The best shape of cluster for the spinless model with two repulsions on the honeycomb lattice at n = 1/2

Spinless fermions move on an infinite two-dimensional lattice with sites A and B in each cell. Each cell's bonds, with the far end's cell offset in brackets, are of two types:
  α: A–B, B–A(1,0), B–A(0,1), with t = 1, V = 2
  β (farther pairs): A–A(1,0), B–B(1,0), A–A(0,1), B–B(0,1), A–A(1,−1), B–B(1,−1), with t = 0, V = 1
Each site has nine bonds.

  H = Σ_bonds [−t T_ij + V q_i q_j],

with T_ij = c†_i c_j + h.c. and q_i = n_i − ½. There are n = 1/2 fermions per site, or 1 per cell, and e is the ground-state energy per site.

Which of these clusters of eight sites gives the highest lower bound on e? Sites are named by position, so B10 is site B of cell (1,0).
  (a) A00 B00 A01 B01 B02 A10 B11 B20
  (b) A02 B02 A03 B03 A11 A12 A20 B20
  (c) A01 B01 B02 B10 B11 B12 B20 B21
  (d) A03 B03 B11 A12 B12 B20 B21 A22
  (e) A00 B00 A01 B01 A11 B11 A20 A21
  (f) A01 B01 A02 A10 B10 A11 A12 A21
  (g) A00 B00 A01 B01 A02 A10 B10 A11
  (h) A00 B00 A01 B01 A10 B10 A11 B11
  (i) A01 B01 A02 B02 B10 A11 B11 A12

Bounds are rounded outwards (lower ones down, upper ones up). Gaps come from the printed numbers.

Averaging a ground state over the lattice's symmetries keeps its energy and gives equivalent terms equal means. All sites are equivalent. So if a cluster operator h has the same total coefficient, for each type of term, as one cell of H, then 2e = ⟨h⟩, which is at least the lowest level λ of h over all sectors of particle number. Particle–hole symmetry makes a chemical potential unnecessary. A cluster's means refer to the lowest state of h, or to a mixture if there are several. A cell has three α bonds and six β bonds, so with the sites numbered as listed, equal weights are:
cluster | bonds | shape | weight of a bond (α, β) | of a site
(a) | α 12 23 26 34, β 13 16 24 36 45 47 57 78 | six triangles, one dangling site | 3/4, 3/4 | 1/4
(b) | α 12 23 26 34 78, β 13 15 16 24 36 56 57 | six triangles, two dangling sites | 3/5, 6/7 | 1/4
(c) | α 12, β 23 24 25 35 36 45 47 56 57 58 68 78 | six triangles, one dangling site | 3, 1/2 | 1/4
(d) | α 12 34 45 58 78, β 14 25 35 36 37 48 57 67 | five triangles, two 4-rings | 3/5, 3/4 | 1/4
(e) | α 12 23 34 45 56 68, β 13 24 35 46 57 58 78 | six triangles | 1/2, 6/7 | 1/4
(f) | α 12 23 26 45 56, β 13 14 16 25 36 37 46 67 68 78 | nine triangles | 3/5, 3/5 | 1/4
(g) | α 12 23 26 34 45 48 67 78, β 13 16 24 27 35 36 38 47 58 68 | 14 triangles | 3/8, 3/5 | 1/4
(h) | α 12 23 25 34 47 56 67 78, β 13 15 24 26 35 37 46 48 57 68 | 14 triangles | 3/8, 3/5 | 1/4
(i) | α 12 23 26 34 48 56 67 78, β 13 16 24 25 27 36 38 47 57 68 | 14 triangles | 3/8, 3/5 | 1/4

Upper bounds come from trial states. Uncorrelated sites, filled at random, have energy 0. A Hartree–Fock state with about equal densities on all sites gives e ≤ −0.9938. Separate strips holding 22/27 of the bonds, in matrix-product states of bond dimension 50, give e ≤ −0.9487. A gap is the distance from a lower bound to −0.9938, relative to the energy 0.9938 gained over the uncorrelated sites.

N lists the particle numbers in one optimal mixture, with uncertified probabilities.
cluster | equal weights | optimized weights | gap | N | seconds
(a) | −1.5407 | −1.2396 | 25% | 2 (0.02), 3 (0.34), 4 (0.28), 5 (0.34), 6 (0.02) | 0.3
(b) | −1.6900 | −1.2396 | 25% | 2 (0.041), 3 (0.225), 4 (0.468), 5 (0.225), 6 (0.041) | 0.3
(c) | −2.5639 | −2.3229 | 134% | 1 (0.01), 2 (0.10), 3 (0.28), 4 (0.22), 5 (0.28), 6 (0.10), 7 (0.01) | 0.1
(d) | −1.6647 | −1.3615 | 37% | 3 (0.27), 4 (0.46), 5 (0.27) | 0.4
(e) | −1.4697 | −1.3389 | 35% | 3 (0.137), 4 (0.726), 5 (0.137) | 0.3
(f) | −1.4280 | −1.2275 | 24% | 2 (0.11), 3 (0.09), 4 (0.60), 5 (0.09), 6 (0.11) | 0.4
(g) | −1.2299 | −1.1699 | 18% | 3 (0.02), 4 (0.96), 5 (0.02) | 0.2
(h) | −1.2962 | −1.1952 | 20% | 3 (0.032), 4 (0.935), 5 (0.033) | 0.1
(i) | −1.2770 | −1.1533 | 16% | 3 (0.12), 4 (0.76), 5 (0.12) | 0.2

Cluster (i) is best after optimization, while with equal weights (g) is best. Reweighting helps (b) most, by 0.4504.

The weights of (c) round to
  h = −3 T_12 + 6 q_1 q_2 + 2.71(q_2 q_3 + q_2 q_4)/2 + 2.71 q_2 q_5 + 0.58(q_3 q_5 + q_4 q_5)/2.
With 0, 1, 2, … fermions the lowest levels are about 3.00, −4.647, −4.647, −4.647, −4.647, −4.647, −4.647, −4.647, 3.00. The proved minimum gives e ≥ −4.6469/2 ≥ −2.3235. A separate certificate, not shown, has less rounded coefficients, and its own minimum over all particle numbers gives −2.3229.

The weights of (g) round to
  h = −0.84(T_12 + T_45)/2 − 1.29(T_23 + T_34)/2 − 0.73(T_26 + T_48)/2 − 0.14(T_67 + T_78)/2 + 1.12(q_1 q_2 + q_4 q_5)/2 + 2.68(q_2 q_3 + q_3 q_4)/2 + 1.91(q_2 q_6 + q_4 q_8)/2 + 0.29(q_6 q_7 + q_7 q_8)/2 + 1.18(q_1 q_3 + q_3 q_5)/2 + 0.05(q_1 q_6 + q_5 q_8)/2 + 1.58 q_2 q_4 + 1.88(q_2 q_7 + q_4 q_7)/2 + 1.15(q_3 q_6 + q_3 q_8)/2 + 0.16 q_6 q_8.
The levels are about 3.00, −0.57, −2.14, −2.340, −2.340, −2.340, −2.14, −0.57, 3.00. The proved minimum gives e ≥ −2.3401/2 ≥ −1.1701. A separate certificate with less rounded coefficients gives −1.1699.

For (i), h is the sum over rows of the coefficient times the average of the operators.
operators | equal share | mean at equal shares (uncertified) | optimized coefficient, rounded
T_ij on α bonds, total −3:
  T_12, T_56 | 1/4 | 0.85 | −1
  T_23, T_67 | 1/4 | 0.36 | −1.06
  T_26 | 1/8 | 0.31 | −0.82
  T_34, T_78 | 1/4 | 0.84 | −0.03
  T_48 | 1/8 | 0.40 | −0.09
q_i q_j on α bonds, total 6:
  q_1 q_2, q_5 q_6 | 1/4 | −0.18 | 1.47
  q_2 q_3, q_6 q_7 | 1/4 | −0.02 | 1.78
  q_2 q_6 | 1/8 | −0.01 | 2.4
  q_3 q_4, q_7 q_8 | 1/4 | −0.18 | 0.46
  q_4 q_8 | 1/8 | −0.04 | −0.11
q_i q_j on β bonds, total 6:
  q_1 q_3, q_5 q_7 | 1/5 | −0.03 | 0.78
  q_1 q_6, q_2 q_5 | 1/5 | −0.02 | 1.92
  q_2 q_4, q_6 q_8 | 1/5 | −0.02 | 1.21
  q_2 q_7, q_3 q_6 | 1/5 | −0.03 | 1.93
  q_3 q_8, q_4 q_7 | 1/5 | −0.01 | 0.16
The levels are about 3.00, −1.27, −2.25, −2.308, −2.306, −2.308, −2.25, −1.27, 3.00. The proved minimum gives e ≥ −2.3076/2 = −1.1538. A separate certificate with less rounded coefficients gives −1.1533. Equal weights let ⟨T_12⟩ exceed ⟨T_26⟩ by 0.54, and the optimum brings both to about 0.55.

The gap 0.1595 of (i) splits among the terms of H by the difference of their uncertified means:
term | coefficient per site | mean in the bound | in the best trial state | part of the gap
T_ij on α bonds | −1.5 | 0.55281 | 0.52482 | 0.0420
q_i q_j on α bonds | 3 | −0.08568 | −0.06886 | 0.0505
q_i q_j on β bonds | 3 | −0.02233 | 0.00000 | 0.0670

Two shapes can share H, each adding its own λ. Pairing (i) with (a), (b), (c), (d), (e), (f), (g) or (h) gains nothing at this precision.

Result: −1.1533 ≤ e ≤ −0.9938, a gap of 16%. The lower bound comes from the separate certificate for cluster (i).

With V tripled, the optimized bounds become (a) −2.0635, (b) −2.0635, (c) −4.1795, (d) −2.2119, (e) −2.2238, (f) −2.0564, (g) −1.9679, (h) −2.0065 and (i) −1.9085, so the lead is unchanged.